Is there a gap in a qutrit chain with the moves 02 ↔ 10, 11 ↔ 22 and 12 ↔ 21?

Each site of an infinite chain has the states |0⟩, |1⟩, |2⟩, and H = Σhᵢ, where hᵢ acts on 2 consecutive sites as P₁ + P₂ + P₃ + P₄, with orthogonal projectors on
P₁: 3|02⟩ + |10⟩
P₂: |11⟩ + |22⟩
P₃: 2|12⟩ − |21⟩
P₄: the span of |01⟩, |20⟩
Bound Δ, the infimum of the positive spectrum over all finite defects and domain walls between zero-energy states.

All bounds are rounded outwards (lower ones down, upper ones up). The percentage width comes from the printed bounds, as does the percentage after “at least”, which is rounded down.

The moves conserve the count N(1) + N(2). Up to period 3, the repeating pattern on which no term acts is 0.

Upper bounds. H maps a finite defect in such patterns only to other shapes and positions of it, and any positive level among these is at least Δ (z is the Bloch phase per step, tried at ±1). A search of hundreds of defects for low levels gave these examples:
- …000 11 000…, …000 22 000… and …000 102 000… form a closed class, which travels in steps of 1. On it 10H = [[16,5,3], [5,24,3z], [3,3z⁻¹,30]]. At z = −1 the lowest level is at most 1.267, a root of 100x³ − 700x² + 1541x − 1032.
- …000 1 000… and …000 2 000… form a closed class, which stays in place. On it 10H = [[11,3], [3,19]]. Here the lowest level is 1.
- …000 12 000…, …000 21 000…, …000 101 000…, …000 202 000… and …000 1002 000… form a closed class, which stays in place. On it 10H = [[28,−4,0,0,0], [−4,12,3,3,0], [0,3,22,0,3], [0,3,0,38,3], [0,0,3,3,30]]. Here the lowest level is at most 0.9982, a root of 250x⁴ − 2500x³ + 8800x² − 12719x + 6166.

On 3 sites, h₁+h₂ splits the strings on which it acts into connected classes:
001 (and 1 more with this spectrum): 1
002 010: [[9,3], [3,11]]/10, characteristic polynomial 10x² − 20x + 9, eigenvalues (10 − √10)/10, (10 + √10)/10
011 022 102 110 220: [[15,5,0,0,0], [5,14,3,0,0], [0,3,10,3,0], [0,0,3,6,5], [0,0,0,5,15]]/10, characteristic polynomial (x − 2)(400x⁴ − 1600x³ + 2164x² − 1128x + 173), eigenvalues 0.259, 0.798, 1.20, 1.74, …
012 021 101: [[18,−4,0], [−4,11,3], [0,3,11]]/10, characteristic polynomial (x − 2)(25x² − 50x + 23), eigenvalues (5 − √2)/5, (5 + √2)/5, 2
020 100: [[19,3], [3,1]]/10, characteristic polynomial 10x² − 20x + 1, eigenvalues (10 − 3√10)/10, (10 + 3√10)/10
111 122 212 221 (and 1 more with this spectrum): [[10,5,0,5], [5,13,−4,0], [0,−4,10,−4], [5,0,−4,7]]/10, characteristic polynomial (x − 1)²(100x² − 200x + 9), eigenvalues (10 − √91)/10, 1 (×2), (10 + √91)/10
120 202 210: [[18,0,−4], [0,19,3], [−4,3,3]]/10, characteristic polynomial (x − 2)(25x² − 50x + 7), eigenvalues (5 − 3√2)/5, (5 + 3√2)/5, 2
201: 2

A short certificate, checked exactly, is M = 0.25{h₁,h₂} + 0.05{h₂,h₃} + 0.7{h₃,h₄} + 0.25{h₁,h₃} + 0.75{h₂,h₄} + {h₁,h₄} + ΣᵢΣ_P aᵢ(P) Pᵢ ≥ 0, where h = ΣP:
projector | a₁, a₂, a₃, a₄ | 1 − Σa
P₁ | 0.35, 0.25, 0, 0.28 | 0.12
P₂ | 0.4, 0.1, 0.4, −0.02 | 0.12
P₃ | 0.1, 0.5, 0.4, −0.12 | 0.12
P₄ | 0.01, 0.2, 0.2, 0.47 | 0.12
The anticommutators have total weight 1 at each distance up to 3, as in H², and farther terms commute and have products ≥ 0. So the translates of M add up to at most H² − 0.12H, and Δ ≥ 0.12.

Lower bounds. Let εₘ be the least nonzero level of m consecutive terms with open ends. Terms more than 1 apart commute, so their products are ≥ 0, and ‖h‖ ≤ 1. Squaring the block and adding its translates, as Knabe did, then gives Δ ≥ (mεₘ − 1)/(m − 1), which no length below makes positive. More flexibly, a semidefinite program makes Σᵢⱼhᵢhⱼ/(m − |i − j|) − γΣhᵢ/m + Y⊗1 − 1⊗Y ≥ 0 on the block, where Y acts on the excited states of m − 1 terms, within each class of strings that they connect. Over all translates Y cancels and only distant products are missing, so H² ≥ γH and Δ ≥ γ.
m | largest matrix | εₘ ≥ | in the class of | unknowns in Y | γ | seconds
2 | 5 | 0.0460 | 111 | 5 | fails (≈ −0.91) | 0.03
3 | 12 | 0.0513 | 0200 | 56 | 0.199 | 0.1
4 | 28 | 0.0513 | 02000 | 313 | 0.311 | 0.3
5 | 64 | 0.0513 | 020000 | 1901 | 0.408 | 3
6 | 144 | 0.0513 | 0200000 | – | not run | 0.2

What mattered at m = 5. Each version of that inequality is limited by a worst block state (uncertified), whose products at distance 0, 1, … add up to about the best γ, in units of its energy. With Y = 0 it has 50, 50, ≈0, ≈0, ≈0% of its energy on successive terms, whereas Y forces equal shares.
version | % of its energy in the leading parts of h | products by distance | γ
Y = 0 | P₁: 50, P₄: 50 | 1.000, −1.186, ≈0, ≈0, ≈0 | none
no products beyond distance 1 | P₃: 98, P₂: 2 | 1.000, −0.835 | 0.164
full | P₃: 99, P₂: 1 | 1.000, −0.824, 0.066, 0.107, 0.059 | 0.408

So 0.408 ≤ Δ ≤ 0.9982, a width of 59% of the upper bound. The level ε₆ ≤ 0.0514, with 50, 50, ≈0, ≈0, ≈0, ≈0% of its energy on successive terms, lies at least 87% below Δ: the ends put it inside the bulk gap.